Laser alignment of 2-chloropyrrole at 3 GW/cm²

Treat 2-chloropyrrole (SMILES Clc1ccc[nH]1) as a rigid rotor with polarizabilities 13.27, 10.2 and 6.55 Å³ along its principal axes of inertia a, b and c (B3LYP/def2-SVPD), in a linearly polarized, nonresonant laser. With no angular momentum about the polarization, a state is a function of the polarization's direction n = (x, y, z) in that frame. In GHz, with L = −i n×∇ on the unit sphere, rounded rotational constants, a coupling of 0.3163 per Å³·GW/cm² and an isotropic shift dropped,

H = 8.93 L_x² + 2.07 L_y² + 1.68 L_z² − 6.38x² − 3.46y².

Ignoring nuclear spin, bound the ground level E, the distance δ to the lowest level that is odd under n → −n, and the alignment ⟨x²⟩. All claims are about this model, not about experiment.

Bounds, including derived ones, are rounded outwards (lower ones down, upper ones up). Percentages come from the printed numbers.

Write X = x², Y = y² and Z = z², so that X + Y + Z = 1. Since ‖(iL_x − w·yz)ψ‖² ≥ 0, L_x² ≥ w(Z − Y) − w²YZ for any real w, and cyclically for the other axes. The choices w = (−0.142, 0.895, −0.75) give

8.93 L_x² ≥ −1.26806(Z − Y) − 0.18006452YZ,
2.07 L_y² ≥ 1.85265(X − Z) − 1.65812175ZX,
1.68 L_z² ≥ −1.26(Y − X) − 0.945XY,

so H ≥ U ≈ −3.2674X − 3.4519Y − 3.1207Z − 0.1801YZ − 1.6581ZX − 0.945XY. A quadratic on a triangle is lowest at a corner, or at a stationary point of an edge or of the inside. The corners give −3.2674, −3.4519 and −3.1207, and the stationary points −3.6118 at (0.544, 0, 0.456), −3.6049 at (0.402, 0.598, 0) and −3.6145 at (0.487, 0.211, 0.302). Hence E ≥ −3.615, where the potential alone gives −6.38.

The table shows what each square is worth, with the other w's optimized again. If the w's add to zero, U is the local energy of the exponential of a quadratic form, as in Barta's method. Slack is the distance to the best upper bound below, −3.47590906, relative to the zero-point energy 2.90.

choice | bound | slack
all three free | −3.615 | 4.8%
sum zero: (−0.142, 0.9, −0.758) | −3.615 | 4.8%
without 8.93 L_x² | −3.833 | 12%
without 2.07 L_y² | −4.081 | 21%
without 1.68 L_z² | −3.970 | 17%

Here the third free parameter gains almost nothing over Barta's form.

From above, a constant has energy −9.84/3, so E ≤ −3.280, too high by 6.8% of the zero-point energy. To converge, keep the spherical harmonics of one parity up to degree J (Ritz's upper bound), and among the rest replace the potential by −6.38. That lowers H and leaves only degree J + 2 coupled, while higher degrees lie above 1.68(J + 4)(J + 5) − 6.38.

J (even, odd) | E | odd level | δ | time
0, 1 | [−3.53, −3.28] | [−0.863, −0.769] | [2.41, 2.77] | 9 ms
2, 3 | [−3.47596, −3.47519] | [−0.85141, −0.85128] | [2.62378, 2.62468] | 10 ms
4, 5 | [−3.47590946, −3.47590906] | [−0.851404353, −0.851404318] | [2.62450, 2.62451] | 10 ms

This passes the three squares at J = 0. Without the laser δ would be 3.75, so it is now 0.70 of that. E is concave in the coefficient 6.38 of −x², with slope −⟨x²⟩. It is at least −3.451181 at 6.32 and −3.500706 at 6.44, and at most −3.475909 midway. So (−3.451181 + 3.475909)/0.06 ≤ ⟨x²⟩ ≤ (−3.475909 + 3.500706)/0.06, and the a axis of 2-chloropyrrole has 0.4121 ≤ ⟨x²⟩ ≤ 0.4133. The last Ritz state has means (0.413, 0.302, 0.285) for (X, Y, Z), uncertified.

Gaps and ratios use the printed bounds unless stated. Intermediate decimals and uncertified values are each rounded from full precision.